The transverse-field Ising model on an 8-site fragment of the face-centred cubic lattice, at Γ = 1

With Pauli matrices on 8 sites, H = C − Γ Σ Xᵢ and C = Σ J ZᵢZⱼ over 11 bonds:
J = 1 on 1–4, 1–5, 1–6, 2–4, 2–7, 3–4, 3–7, 4–5, 4–6, 4–7, 7–8
Bound the lowest energy E₀.

Bounds are rounded outwards (lower ones down, upper ones up), and the values g(b) are rounded down before they are summed. Errors come from the printed bounds.

C is least, −7, in 2 configurations, such as {1,4,7} down, which frustrates 1–4, 4–7. So −7 − 8×1 = −15 ≤ E₀ ≤ −8, the energy with every X = 1. Give each site half of its bonds' energy, of size at most ½Σ|J|. Xᵢ anticommutes with that, so E₀ ≥ −√(1² + 0.5²) − 4×√(1² + 1²) − √(1² + 1.5²) − √(1² + 2²) − √(1² + 3²) ≥ −13.977. That ignores frustration. Sharing out only 0.55C, and bounding the rest by C's minimum, E₀ ≥ −0.45×7 − √(1² + 0.275²) − 4×√(1² + 0.55²) − √(1² + 0.825²) − √(1² + 1.1²) − √(1² + 1.65²) ≥ −13.465.

No off-diagonal element is positive, so E₀ ≥ min Hψ/ψ over configurations, for any ψ > 0 (Barta). Take ψ = r^(C/2) with r = 0.721. If flipping site i raises C by 2bᵢ, then Hψ/ψ = Σ g(bᵢ) with g(b) = −b/2 − 0.721ᵇ, which is at least −3.141 at b = 6, −2.271 at 4, −1.875 at 3, −1.52 at 2, −1.221 at 1, −1 at 0, −0.887 at −1, −0.924 at −2, −1.169 at −3, −1.701 at −4, −4.119 at −6. The worst configuration at each value of C:
C | configurations | down spins of the worst | Hψ/ψ
−7 | 2 | {1,4,7} | 6g(2) + 2g(1) ≥ −11.562
−5 | 18 | {4,7} | g(4) + 3g(2) + g(1) + 2g(0) + g(−1) ≥ −10.939
−3 | 56 | {1,4} | g(4) + 2g(2) + g(1) + 2g(0) + g(−1) + g(−2) ≥ −10.343
−1 | 72 | {4} | g(6) + 4g(0) + 2g(−1) + g(−2) ≥ −9.839
1 | 44 | {1,4,5,6,7} | 3g(2) + g(1) + 3g(−2) + g(−3) ≥ −9.722
3 | 28 | {7} | g(4) + g(1) + 2g(0) + 2g(−2) + g(−3) + g(−4) ≥ −10.21
5 | 24 | {1} | g(3) + 2g(0) + g(−1) + 2g(−2) + 2g(−4) ≥ −10.012
7 | 8 | {5} | g(2) + 2g(−1) + 3g(−2) + 2g(−4) ≥ −9.468
9 | 2 | {1…7} | g(1) + 5g(−2) + g(−3) + g(−6) ≥ −11.129
11 | 2 | {} | g(−1) + 4g(−2) + g(−3) + g(−4) + g(−6) ≥ −11.572
So Barta's bound is E₀ ≥ −11.572.

The eigenvector certifies −10.01426 ≤ E₀ ≤ −10.01425. It has mean X ≈ 0.78, and weight ≈ 0.18 on the 2 minima of C. Optimized Barta and Rayleigh bounds, with sizes counted after symmetry, and errors from that upper end relative to the 2.01425 that it gains below −8:
  log ψ ∝ C (1 parameter): −11.562 (77%) and −9.897 (5.8%)
  a weight per bond (7 parameters): −10.979 (48%) and −9.949 (3.2%)
  + ZᵢZⱼ at distance 2 (15 parameters): −10.172 (7.8%) and −10.0123 (0.097%)
  + all ZᵢZⱼ (17 parameters): −10.171 (7.8%) and −10.0123 (0.097%)
  + any function of each bᵢ (24 parameters): −10.089 (3.7%) and −10.0129 (0.067%)
Minimizing ⟨H⟩ subject only to ⟨O†O⟩ ≥ 0 needs no enumeration. It gives −10.257 (12%; 57 moments) with O spanned by 1 and single Paulis, −10.257 (12%; 100 moments) with bond ZZ too and −10.0182 (0.20%; 422 moments, 0.1 s) with all bond strings.

The two simple lower bounds at other fields, each retuned, with wC shared out among the sites and the rest bounded by C's minimum:
Γ | w | anticommutation ≥ | r | Barta ≥ | E₀ ≤
0.25 | 0.15 | −8.62 | 0.54 | −7.71 | −7.15
3 | 1 | −26.90 | 0.865 | −25.67 | −24.78
10 | 1 | −80.97 | 0.953 | −80.57 | −80.26